Choosing moments to bound the energy of a C₁₂H₁₂ non-Kekulé diradical with one hexagon in the Pariser–Parr–Pople model

The molecule is C₁₂H₁₂, with the SMILES [CH2]c1cccc([CH2])c1C(=C)C=C. Its 12 carbons, numbered in that order, have one π orbital each, and the 12 bonds are 1–2–…–7, 8–9–10, 11–12, 2–8, 6–8 and 9–11. The Hamiltonian is H = −t Σ hᵢⱼ + U Σ nᵢ↑nᵢ↓ + Σ Vᵢⱼ(nᵢ − 1)(nⱼ − 1), where hᵢⱼ = Σσ (c†ᵢσ cⱼσ + h.c.) hops along a bond. Here t = 2.4 eV and U = 11.26 eV. The geometry is idealized as flat, with bonds of 1.4 Å, regular rings, radial bonds from the rings and 120° angles in the chains; 2–8–9–10 and 8–9–11–12 are trans. The last sum has each pair of atoms once. At r Å apart, Vᵢⱼ is Ohno's form U/√(1 + (Ur/14.4)²) rounded to 0.01 eV, which at the shortest distances gives 7.59 eV at 1.40 Å, 5.25 eV at 2.425 Å and 4.68 eV at 2.80 Å.

E₀ is the lowest energy of this finite lattice model with 12 π electrons. Which of 11 families of constraints raise a lower bound on it most?

Bounds are rounded outwards (lower ones down, upper ones up). Unless stated otherwise, gaps and percentages come from the printed numbers.

The Hückel levels are ±5.612, ±4.096, ±3.394, ±2.630, ±1.552 and 0 (twice) eV, so 12 free electrons leave an open shell, with two in the two orbitals at 0 eV, at a total of −34.57 eV. With the interaction, the best determinant found, with Sᶻ = 1, gives E₀ ≤ −23.419 eV, and a Lanczos vector of spin 1 over 853,776 determinants gives E₀ ≤ −24.797 eV. Their difference, 1.378 eV, serves as the correlation energy.

A ground state makes the matrix ⟨A†B⟩ positive semidefinite for A, B in any list of operators, and has ⟨A†(Σnᵢ − 12)⟩ = 0, so the least ⟨H⟩ under these conditions is a lower bound. The first list has 1, cᵢσ, nᵢ, nᵢ↑nᵢ↓, cᵢ↑cᵢ↓, the spins Sᵢ and their adjoints. Averaging over spin rotations and particle–hole conjugation leaves 311 unknown moments, and the bound is −34.570 eV, which up to rounding is no better than dropping the interaction. No state has the optimal moments found. They make atom 11 empty, single and double with probabilities p₀ = 0.000, p₁ = 1.000 and p₂ = 0.000, for which Cauchy–Schwarz limits √(⟨h₉,₁₁⟩² + ⟨h₁₁,₁₂⟩²) to √(8p₁)(√p₀ + √p₂) = 0.00, yet they have √(0.808² + 1.824²) = 1.99.

At atom 2 the equations of motion are
  [c₂↑, H] = −2.4c₁↑ − 2.4c₃↑ − 2.4c₈↑ + 11.26n₂↓c₂↑ + φc₂↑,
  [n₂↓c₂↑, H] = 11.26n₂↓c₂↑ + φn₂↓c₂↑ − 2.4(n₂↓c₁↑ − S⁻₂c₁↓ + c†₁↓c₂↑c₂↓) − 2.4(n₂↓c₃↑ − S⁻₂c₃↓ + c†₃↓c₂↑c₂↓) − 2.4(n₂↓c₈↑ − S⁻₂c₈↓ + c†₈↓c₂↑c₂↓),
where φ = 7.59(n₁ − 1) + 7.59(n₃ − 1) + 7.59(n₈ − 1) + 5.25(n₄ − 1) + … is the potential of the other atoms.
They suggest some of these 11 candidates, each taken together with adjoints, spin-rotated images and i ↔ j:
- Hubbard operators: nᵢ↓cᵢ↑ on the 12 atoms
- singlet pairs: cᵢ↑cⱼ↓ − cᵢ↓cⱼ↑ on the 12 bonds
- triplet pairs: cᵢ↑cⱼ↑ on the 12 bonds
- spin-dressed electrons: Sᶻᵢcⱼ↑ + S⁻ᵢcⱼ↓ on the 12 bonds
- charge-dressed electrons: nᵢcⱼ↑ on the 12 bonds
- pair-dressed holes: c†ⱼ↓cᵢ↑cᵢ↓ on the 12 bonds
- electron triples: cᵢ↑cᵢ↓cⱼ↑ on the 12 bonds
- spin twists: Sᵢ×Sⱼ on the 12 bonds
- distant spin dressings: Sᶻᵢcₖ↑ + S⁻ᵢcₖ↓ on the 16 pairs i, k two bonds apart
- distant charge dressings: nᵢcₖ↑ on the 16 pairs i, k two bonds apart
- two-site density matrices: ρ ⪰ 0 on the 12 bonds

Each round tries every candidate left. The table gives the share of the remaining gap that it closes, and the best is kept. A row ends when its family is kept, and too large means over 3500 moments. Nothing tried in round 6 reaches 2%, so we stop there. Figures for sets whose bounds aren't printed use unrounded values.

candidate | round 1 | round 2 | round 3 | round 4 | round 5 | round 6
Hubbard operators | 50%
singlet pairs | 29% | 0% | 0% | 0% | 0% | <0.1%
triplet pairs | 0% | 0% | 0% | 0% | 0% | 0%
spin-dressed electrons | 0% | 14% | 29% | 30%
charge-dressed electrons | 41% | 44%
pair-dressed holes | 31% | 2% | 17% | 17% | 24%
electron triples | 0% | 5% | 0.3% | 0.1% | <0.1% | 0.1%
spin twists | 0% | 0% | 0% | 0% | <0.1% | <0.1%
distant spin dressings | 0% | 11% | 15% | 14% | too large | too large
distant charge dressings | 0% | 32% | 35%
two-site density matrices | 24% | 5% | 0.1% | 0% | <0.1% | <0.1%

round | added | moments | largest block | seconds for the kept set | E₀ ≥ | gap/correlation energy
1 | Hubbard operators | 408 | 24 | 0.1 | −29.702 | 356%
2 | charge-dressed electrons | 764 | 48 | 0.7 | −27.565 | 201%
3 | distant charge dressings | 1545 | 80 | 3.3 | −26.598 | 131%
4 | spin-dressed electrons | 2341 | 104 | 8.5 | −26.066 | 92%
5 | pair-dressed holes | 3337 | 128 | 18 | −25.766 | 70%

The distant charge dressings work together with the Hubbard operators: they raise the bound by under 0.001 eV in round 1, but by 1.557 eV in round 2. Once the Hubbard operators are in, the gain from pair-dressed holes falls from 2.986 eV to 0.107 eV. Leaving one family out of the final set multiplies its gap by 1.59 (Hubbard operators), 2.8 (charge-dressed electrons), 1.85 (distant charge dressings), 1.54 (spin-dressed electrons) and 1.31 (pair-dressed holes).

Here are some uncertified moments of the optima found, beside the trial state's. Spin correlations are left out where the energy needn't fix them yet.

moment | round 1 | round 2 | round 5 | trial state
⟨n₁↑n₁↓⟩ | 0.066 | 0.094 | 0.109 | 0.104
⟨n₂↑n₂↓⟩ | 0.219 | 0.206 | 0.211 | 0.208
⟨n₃↑n₃↓⟩ | 0.179 | 0.159 | 0.169 | 0.178
⟨n₄↑n₄↓⟩ | 0.206 | 0.191 | 0.194 | 0.196
⟨n₅↑n₅↓⟩ | 0.180 | 0.157 | 0.168 | 0.178
⟨n₆↑n₆↓⟩ | 0.217 | 0.206 | 0.209 | 0.209
⟨n₇↑n₇↓⟩ | 0.071 | 0.096 | 0.106 | 0.105
⟨h₁₂⟩ | 1.203 | 1.290 | 1.197 | 1.173
⟨h₂₃⟩ | 1.068 | 0.993 | 1.028 | 1.011
⟨h₂₈⟩ | 1.014 | 0.957 | 0.961 | 0.974
⟨h₃₄⟩ | 1.316 | 1.299 | 1.272 | 1.275
⟨h₄₅⟩ | 1.326 | 1.301 | 1.271 | 1.283
⟨h₅₆⟩ | 1.059 | 0.986 | 1.022 | 1.003
⟨h₆₇⟩ | 1.223 | 1.301 | 1.191 | 1.176
⟨S₁·S₂⟩ | – | – | −0.240 | −0.232
⟨S₂·S₃⟩ | – | – | −0.172 | −0.155
⟨S₂·S₈⟩ | – | – | −0.156 | −0.143
⟨S₃·S₄⟩ | – | – | −0.258 | −0.242
⟨S₄·S₅⟩ | – | – | −0.258 | −0.244
⟨S₅·S₆⟩ | – | – | −0.173 | −0.152

With the multipliers checked in interval arithmetic, the families kept give −25.766 ≤ E₀ ≤ −24.797 eV. For the plain Hubbard model on the same graph, in units of t, here is the bracket with the first list and Hubbard operators, and the share of it that one more family closes.

model | Hubbard, U = 1t | Hubbard, U = 2t | Hubbard, U = 4t
E₀ ≤ | −11.823 | −9.699 | −6.686
E₀ ≥ | −12.161 | −10.384 | −7.856
singlet pairs | 0% | 0% | 0%
triplet pairs | 0% | 0% | 0%
spin-dressed electrons | 62% | 61% | 56%
charge-dressed electrons | 14% | 17% | 20%
pair-dressed holes | 10% | 9% | 7%
electron triples | 0% | 0% | 0%
spin twists | 0% | 0% | 0%
distant spin dressings | 44% | 37% | 29%
distant charge dressings | 13% | 8% | 4%
two-site density matrices | 0% | 0% | 0%